An infinite chain with unequal bonds of TlSb, with a cell of 11.9 bohr and model ions

The chain runs along x with period a = 11.9 bohr, and each cell holds Tl at (0, 0, 0) and Sb at (0.4, 0, 0), given as (x/a, y, z) with y and z in bohr. The atoms are clamped model ions, with Z = 3, r_c = 1.15 for Tl, and Z = 5, r_c = 1.05 for Sb. They repel as point charges, and attract an electron by −Z[erf(2r/r_c + 2) + erf(2r/r_c − 2)]/2r. Electrons, N = 8 per cell, move in all of three-dimensional space with kinetic energy p²/2 and repulsion 1/r (atomic units). Bound the ground-state energy per cell, e, in the limit of long periodic supercells. Then do the same for a second geometry (zigzag chain), with N = 8. That chain runs along x with period a = 9 bohr, and each cell holds Tl at (0, 1.35, 0) and Sb at (1/2, −1.35, 0), given as (x/a, y, z) with y and z in bohr.

Bounds are rounded outwards (lower ones down, upper ones up). Gaps, percentages and bounds on energy differences come from the printed numbers.

From below. Replace the repulsion by erf(r/s)/r with s = 2.1, which is smaller and has a positive Fourier transform. Its energy then lies above its tangent at any reference charge (Onsager). Neutralize each ion by Gaussian clouds ∝ exp(−r²/w²), with the charges Tl 1.6 (w = 2.2) + 1.4 (w = 3.4); Sb 2.8 (w = 1.9) + 2.2 (w = 2). The electrons become independent, and a cloud of charge q adds q erf(r/√(w² + s²))/r to its ion's potential, which makes it short-ranged:

r | 0.6 | 1 | 3 | 4 | 6
Tl | 0.54 | −0.11 | −0.22 | −0.080 | −0.0093
Sb | 1.0 | −0.34 | −0.23 | −0.060 | −0.0025

The constants per cell are −N/(s√π) = −2.149 for the electrons' self-energy, −5.227 for the clouds', and 0.324 from the leftover repulsions Σqq′ erfc(d/√(w² + w′² + s²))/d between sites at distance d. They come from these pairs, at unrounded d:

pair | d | number per cell | energy
Tl–Sb | 4.760 | 1 | 0.296
Tl–Sb | 7.140 | 1 | 0.028
others | – | – | 0.0003

Neumann walls can only lower the levels, so cut space at a centred tube of cross-section 12 × 12. Outside it the potential exceeds −0.012, so nothing there lies below the Fermi level, −0.131. Each screened ion's potential is negative from the walls on, so adding its mirror images lowers the potential inside and makes it periodic. Those bands are certified with 3065 cosine and plane waves, where a Schur complement for the others costs 0.0020, and on 13 k-points, where concavity in k costs 0.0016. With both allowances they sum to at least −1.934, and the occupied ones, with all but the farthest waves' part of that complement, are:

band | parity | near k = 0 | sampled range | electrons | energy
1 | even in y, even in z | −0.450 | −0.450 to −0.448 | 2 | −0.898
2 | even in y, even in z | −0.234 | −0.257 to −0.234 | 2 | −0.492
3 | even in y, even in z | −0.147 | −0.147 to −0.079 | 0.62 | −0.088
4 | even in y, odd in z | −0.136 | −0.136 to −0.131 | 1.69 | −0.227
5 | odd in y, even in z | −0.136 | −0.136 to −0.131 | 1.69 | −0.227
The energies total −1.932. Concavity, the farthest waves and rounding take off another 0.002.

From above. Take Bloch orbitals that vanish on the walls (2586 waves, periodic parts frozen around each of 5 k-points). Confining the electric field to the tube can only raise its energy (Thomson), which bounds the electrostatics by an Ewald sum over mirror images, whose cores only repel. The freezing damps exchange at separation r by no more than a factor 1 − (r/32)², and what lies beyond is negative and dropped.

trial state | kinetic | ions and Hartree ≤ | exchange ≤ | e ≤ | time
unpolarized | 2.286 | −7.845 | −1.671 | −7.23 | 3 s

The lower bound depends on the clouds as follows, each with its own s. The sums list the three constants in the order above, and gaps are relative to the trial state's exchange energy.

clouds | s | constants + bands | e ≥ | gap to −7.23, over 1.671 | time
points (w = 0) | 2.9 | −1.556 − 6.615 + 0.065 − 1.682 | −9.79 | 153% | 8 s
Tl 3 (w = 2.7); Sb 5 (w = 2) | 2.1 | −2.149 − 5.169 + 0.304 − 1.974 | −8.99 | 105% | 7 s
Tl 1.6 (w = 2.2) + 1.4 (w = 3.4); Sb 2.8 (w = 1.9) + 2.2 (w = 2) | 2.1 | −2.149 − 5.227 + 0.324 − 1.934 | −8.99 | 105% | 8 s

At fixed clouds, s trades two losses, measured here in the best trial state: the dropped repulsion erfc(r/s)/r, mirror images included, and the energy of the density's fluctuations about its mean.

s | dropped repulsion | fluctuations | constants + bands | e ≥
0.95 | 0.156 | 3.21 | −4.751 − 6.127 + 0.202 − 0.440 | −11.12
1.5 | 0.386 | 1.62 | −3.009 − 5.727 + 0.247 − 0.926 | −9.42
2.1 | 0.736 | 0.923 | −2.149 − 5.227 + 0.324 − 1.934 | −8.99
2.6 | 1.08 | 0.632 | −1.736 − 4.811 + 0.411 − 3.025 | −9.17
3.2 | 1.52 | 0.432 | −1.410 − 4.348 + 0.542 − 4.407 | −9.63

The walls can also be moved in. The spreads are the electrons' uncertified rms y and z.

tube | potential outside ≥ | e ≥ (Neumann) | spread | e ≤ (Dirichlet) | spread
7 × 7 | −0.26 | −9.66 | some at the floor | −6.62 | 1.29, 1.29
10 × 10 | −0.042 | −9.03 | 1.66, 1.66 | −7.16 | 1.54, 1.54
12 × 12 | −0.012 | −8.99 | 1.63, 1.63 | −7.23 | 1.60, 1.60

So −8.99 ≤ e ≤ −7.23, a gap of 0.220 per electron. Per cell it is 105% of the trial exchange energy and 24% of the upper bound's size. Narrowing the tube to 7 × 7 costs 0.67 below and 0.61 above, and there the proved floor outside, which is not sharp, limits the Fermi level. At s = 2.1 the two losses make up 41.8% and 52.4% of the gap, and the band sum's allowances 0.2%, which leaves 5.6% for the rest.

The second chain. With s = 2.1 and the clouds Tl 1.6 (w = 2.5) + 1.4 (w = 2.9); Sb 2.8 (w = 2) + 2.2 (w = 1.9), the pair terms include 0.340 from 2 Tl–Sb at 5.248 and 0.004 from 1 Tl–Tl at 9.000. In a tube of 15 × 12, the floor outside is −0.0093 and the bands fill to −0.122:

band | parity | near k = 0 | sampled range | electrons | energy
1 | even in z | −0.451 | −0.451 to −0.437 | 2 | −0.889
2 | even in z | −0.215 | −0.293 to −0.215 | 2 | −0.517
3 | even in z | −0.190 | −0.190 to −0.153 | 2 | −0.340
4 | odd in z | −0.142 | −0.142 to −0.122 | 2 | −0.266
The energies total −2.012. Concavity, the farthest waves and rounding take off another 0.002.

trial state | kinetic | ions and Hartree ≤ | exchange ≤ | e ≤ | time
unpolarized | 2.289 | −7.859 | −1.758 | −7.32 | 1 s

clouds | s | constants + bands | e ≥ | gap to −7.32, over 1.758 | time
points (w = 0) | 2.9 | −1.556 − 6.615 + 0.060 − 1.738 | −9.85 | 144% | 4 s
Tl 3 (w = 2.7); Sb 5 (w = 2) | 2.1 | −2.149 − 5.169 + 0.353 − 2.088 | −9.06 | 99% | 4 s
Tl 1.6 (w = 2.5) + 1.4 (w = 2.9); Sb 2.8 (w = 2) + 2.2 (w = 1.9) | 2.1 | −2.149 − 5.231 + 0.345 − 2.014 | −9.05 | 98% | 3 s

s | dropped repulsion | fluctuations | constants + bands | e ≥
0.95 | 0.163 | 3.13 | −4.751 − 6.121 + 0.186 − 0.427 | −11.12
1.5 | 0.405 | 1.55 | −3.009 − 5.726 + 0.244 − 0.930 | −9.43
2.1 | 0.776 | 0.857 | −2.149 − 5.231 + 0.345 − 2.014 | −9.05
2.6 | 1.15 | 0.572 | −1.736 − 4.818 + 0.460 − 3.144 | −9.24
3.2 | 1.64 | 0.379 | −1.410 − 4.356 + 0.635 − 4.581 | −9.72

tube | potential outside ≥ | e ≥ (Neumann) | spread | e ≤ (Dirichlet) | spread
10 × 7 | −0.25 | −9.55 | some at the floor | −6.88 | 1.91, 1.29
13 × 10 | −0.038 | −9.08 | 1.93, 1.65 | −7.28 | 1.96, 1.57
15 × 12 | −0.0093 | −9.05 | 1.90, 1.63 | −7.32 | 1.99, 1.64

So −9.05 ≤ e ≤ −7.32, a gap of 0.216 per electron. Per formula unit, the second energy minus the first lies between −1.82 and 1.67, though the upper bounds alone differ by −0.09.